Stretching zero-point energy of 3-fluorooxetane

Consider the 5 bonds to hydrogen of 3-fluorooxetane (SMILES FC1COC1), leaving out all other motion: 1 is C–H (1.102 Å, a = 1.96 Å⁻¹); 2 and 3 are C–H (1.104 Å, a = 1.96 Å⁻¹); 4 and 5 are C–H (1.106 Å, a = 1.97 Å⁻¹). With Δrᵢ a bond's extension and aᵢ its Morse parameter, let xᵢ = aᵢΔrᵢ ∈ ℝ, pᵢ = −i∂/∂xᵢ and yᵢ = 1 − exp(−xᵢ). Wilson's kinetic matrix and B3LYP/def2-SVP force constants, rounded and without couplings under 0.4%, give symmetric matrices g and f. In cm⁻¹, H = p·gp + y·fy, with

p·gp = 69.7(p₁² + p₂² + p₃²) + 70.4(p₄² + p₅²) − 3.6(p₂p₄ + p₃p₅),
y·fy = 34300y₁² + 33900(y₂² + y₃²) + 33100(y₄² + y₅²) + 630(y₂y₄ + y₃y₅).

Bound its lowest eigenvalue E. All claims are about this model, not about experiment.

Bounds, including any figure marked "at least", are rounded outwards (lower ones down, upper ones up); within lower bounds, ε and d·η/2 are rounded up, and the bonds' energies down, while the full N is shrunk slightly. The percentages below come from the printed numbers.

Uncoupled, each bond would be a Morse oscillator with energy √(gᵢᵢfᵢᵢ) − gᵢᵢ/4, in all 1528.7671 + 2·1519.7250 + 2·1508.9124 = 7586.0419. Since |2gᵢⱼpᵢpⱼ| ≤ ε(gᵢᵢpᵢ² + gⱼⱼpⱼ²) for ε = |gᵢⱼ|/√(gᵢᵢgⱼⱼ), and likewise for f, paying for the cross terms leaves the shares (1, 0.974, 0.974, 0.974, 0.974) of the gᵢᵢ and (1, 0.99, 0.99, 0.99, 0.99) of the fᵢᵢ. So E ≥ 1528.76 + 2·1492.45 + 2·1481.84 = 7477.34, and with one quantum in bond 4 the next level is at least 10338.17.

Completing a square with any vector field F(x) gives p·gp ≥ div F − F·g⁻¹F. Take F = N(y − η) for a matrix N with diagonal d, so that div F = Σdᵢ(1 − yᵢ), and put η = f⁻¹d/2. What remains is a quadratic form, and

E ≥ tr N − d·η/2 whenever f − Nᵀg⁻¹N ⪰ 0.

For N = diag(1546.1, 1524.4, 1524.4, 1513.8, 1513.8) that matrix has the pivots 4.09, 538, 538, 1.29, 1.29, and E ≥ 7622.5 − 85.68. The choice N = √(gf) makes the matrix vanish. Its trace is half the sum of the harmonic frequencies 3036.1, 3036.1, 3090.3, 3090.3, 3092.4, which before their rounding is at least 7672.5730. It has d = (1546.19, 1536.91, 1536.91, 1526.28, 1526.28) and η = (0.0225, 0.0225, 0.0225, 0.0228, 0.0228), whose unrounded values give d·η/2 ≤ 86.8011. A rounded version that passes the test exactly is N = [1546.19, 0, 0, 0, 0; 0, 1536.91, 0, −12.28, 0; 0, 0, 1536.91, 0, −12.28; 0, −12.68, 0, 1526.27, 0; 0, 0, −12.68, 0, 1526.27], which gives 7585.749.

From above, take the product of exp(−bᵢ(1 − mᵢ)xᵢ + bᵢyᵢ), with b = (22.18, 22.05, 22.05, 21.68, 21.68) and means ⟨y⟩ = m = (0.0225, 0.0225, 0.0225, 0.0228, 0.0228). Its energy is 3749.359 (kinetic) + 3750.588 (variances) + 86.748 (m·fm). Ritz's method multiplies it by polynomials in y. Each distance below is to the best opposite bound, 7585.779212 or 7585.779213, relative to the anharmonic correction 86.8011.

method | bound | distance | time
N diagonal | ≥ 7536.82 | 56% | 30 ms
N on bonds that meet (9 entries) | ≥ 7585.7719 | 0.0084% | 30 ms
N full (25 entries) | ≥ 7585.7719 | 0.0084% | 6 ms
degree 0 (1 function) | ≤ 7586.70 | 1.1% | 40 ms
degree 2 (21 functions) | ≤ 7585.794 | 0.017% | 40 ms
degree 4 (126 functions) | ≤ 7585.779227 | 1.7×10⁻⁵% | 40 ms
degree 6 (462 functions) | ≤ 7585.779213 | 1.2×10⁻⁶% | 60 ms

Temple's inequality, with the variance 0.001168 at degree 6 and the next level's bound 10338.17, gives E ≥ 7585.779212. That beats the full N. So 7585.779212 ≤ E ≤ 7585.779213 for 3-fluorooxetane, and the uncoupled value is too high by at least 0.26.

Forcing some entries of N to zero, and maximizing its trace again, shows what the 5 kinds of pair with the largest |NᵢⱼNⱼᵢ| are worth; the loss is the fall in the lower bound. Couplings are relative to the geometric mean of the diagonal, and the correlation of the y's is the Ritz state's.

pairs | bonds | in g | in f | correlation | loss
(2,4) (3,5) | C–H, C–H | −0.026 | 0.009 | −0.017 | 49
(1,2) (1,3) | C–H, C–H | 0 | 0 | 0.000 | <0.3
(1,4) (1,5) | C–H, C–H | 0 | 0 | 0.000 | <0.3
(2,3) | C–H, C–H | 0 | 0 | −1×10⁻¹¹ | <0.3
(2,5) (3,4) | C–H, C–H | 0 | 0 | −1×10⁻¹¹ | <0.3

For other masses, recalculate the full N, and the Ritz value at degree 6 with b and m adapted to the new g. A deuteron on bond 1 makes g₁₁ = 37.6 and 7183.2456 ≤ E ≤ 7183.2530. A deuteron on bond 2 makes g₂₂ = 37.6 and 7185.3936 ≤ E ≤ 7185.4015. A deuteron on bond 4 makes g₄₄ = 37.97 and 7188.1888 ≤ E ≤ 7188.1967. In this model deuterium therefore prefers bond 1 (C–H), by at least 2.1 cm⁻¹.

Gaps and ratios use the printed bounds unless stated. Intermediate decimals and uncertified values are each rounded from full precision. The final lower bound is from Temple's inequality. The rounded N that is printed proves less.